Exact dimer ground states of a spin-(1, 1, 2, 2) chain with two dimers per cell

Each cell n ∈ ℤ has spins aₙ, bₙ, cₙ and dₙ of lengths 1, 1, 2 and 2 (ħ = 1), in that order. With Tₙ = aₙ + bₙ and Uₙ = cₙ + dₙ,

H = D + λV, D = Σₙ [0.5 Tₙ² + 0.5 Uₙ²], V = Σₙ [dₙ·Tₙ + aₙ₊₁·Tₙ].

Singlets on these dimers have energy 0. Bracket the range −λ₋ ≤ λ ≤ λ₊ in which no state is lower.

Bounds are rounded outwards (lower ones down, upper ones up), but values after ≈ are rounded to the nearest. Percentages come from the printed bounds.

If C is a spin, or a sum of spins, outside a dimer of total spin T, and has length at most ℓ, then −r T²/2 ≤ C·T ≤ ℓ T²/2, with r = 1 for ℓ = ½ and ℓ + 1 otherwise, the triplet being the worst case. H ≥ 0 as long as each dimer's term in D pays for its terms in λV.

For λ > 0, the terms of V, grouped by dimer, obey (dₙ + aₙ₊₁)·Tₙ ≥ −4 Tₙ²/2, so λ₊ ≥ 1/4. H is also the sum of the translates of

0.5 T₁² + 0.5 U₁² + λ[d₁·T₁ + a₂·T₁],

which on a₁…a₂ first turns negative at |λ| = 0.3396 for total spin 0, 0.4267 for 1, 0.6329 for 2 and 0.9674 for 3 (and no sooner for any other), so λ₊ ≥ 0.339.

Any state with ⟨λV⟩ < 0 wins once |λ| > ⟨D⟩/|⟨V⟩|. Trial states that gained little or nothing are left out. As a product state that repeats every two cells, couple b₁ + c₁ (spin 3) with d₁ to total spin 1, pointing up, so that ⟨b₁·d₁⟩ = −8/3, ⟨c₁·d₁⟩ = −16/3, ⟨bᶻ₁⟩ = 2/3, ⟨cᶻ₁⟩ = 4/3 and ⟨dᶻ₁⟩ = −1; likewise b₂ + c₂ with d₂, pointing down; point a₁ up and a₂ down. Per cell this has ⟨D⟩ = 10/3 and ⟨V⟩ = −16/3, so λ₊ ≤ 5/8 ≈ 0.6250. The best state of a finite run, with singlets elsewhere, gives λ₊ ≤ 0.6093 on a₁…d₁ (total spin 1) and 0.4981 on a₁…b₂ (1). Matrix-product states of bond dimension χ give λ₊ ≤ 1.3735/2.9577 ≤ 0.4644 (χ = 8), 0.8806/2.1078 ≤ 0.4178 (χ = 16) and 0.8926/2.1659 ≤ 0.4122 (χ = 32). Sharing each term among its copies in a cluster, equally or optimally, gives these lower bounds on λ₊:

best cluster tried of each length | equal shares | optimized | short of 0.4122 by | time
a₁…a₂ | 0.339 | 0.339 | 18% | 0.08 s
a₁…b₂ | 0.294 | 0.354 | 14% | 0.2 s
a₁…c₂ | 0.294 | 0.354 | 14% | 3 s

So 0.354 ≤ λ₊ ≤ 0.4122. The lower bound comes from the row a₁…b₂, and the upper from the state with χ = 32, by separate certificates that are not printed.

For λ < 0, the terms of −V, grouped by dimer, obey −(dₙ + aₙ₊₁)·Tₙ ≥ −3 Tₙ²/2, so λ₋ ≥ 1/3. H is also the sum of the translates of

0.5 T₁² + 0.5 U₁² + λ[d₁·T₁ + a₂·T₁],

which on a₁…a₂ first turns negative at |λ| = 0.9907 for total spin 1, 0.4837 for 2, 0.6233 for 3 and 0.8413 for 4 (and no sooner for any other), so λ₋ ≥ 0.483.

As a product state that repeats every cell, couple b₁ + d₁ (spin 3) with c₁ to total spin 1, pointing up, so that ⟨b₁·c₁⟩ = −8/3, ⟨c₁·d₁⟩ = −16/3, ⟨bᶻ₁⟩ = 2/3, ⟨dᶻ₁⟩ = 4/3 and ⟨cᶻ₁⟩ = −1; point a₁ up. Per cell this has ⟨D⟩ = 10/3 and ⟨V⟩ = 5, so λ₋ ≤ 2/3. Finite runs give λ₋ ≤ 0.5907 on a₁…b₂ (total spin 1). Matrix-product states give λ₋ ≤ 1.4482/2.6430 ≤ 0.548 (χ = 8), 0.8788/1.6899 ≤ 0.5201 (χ = 16) and 0.8718/1.6828 ≤ 0.5181 (χ = 32). The optimally weighted clusters tried, of up to 7 spins, add nothing visible to 0.483. So 0.483 ≤ λ₋ ≤ 0.5181. The upper bound comes from the state with χ = 32, by a separate certificate that is not printed.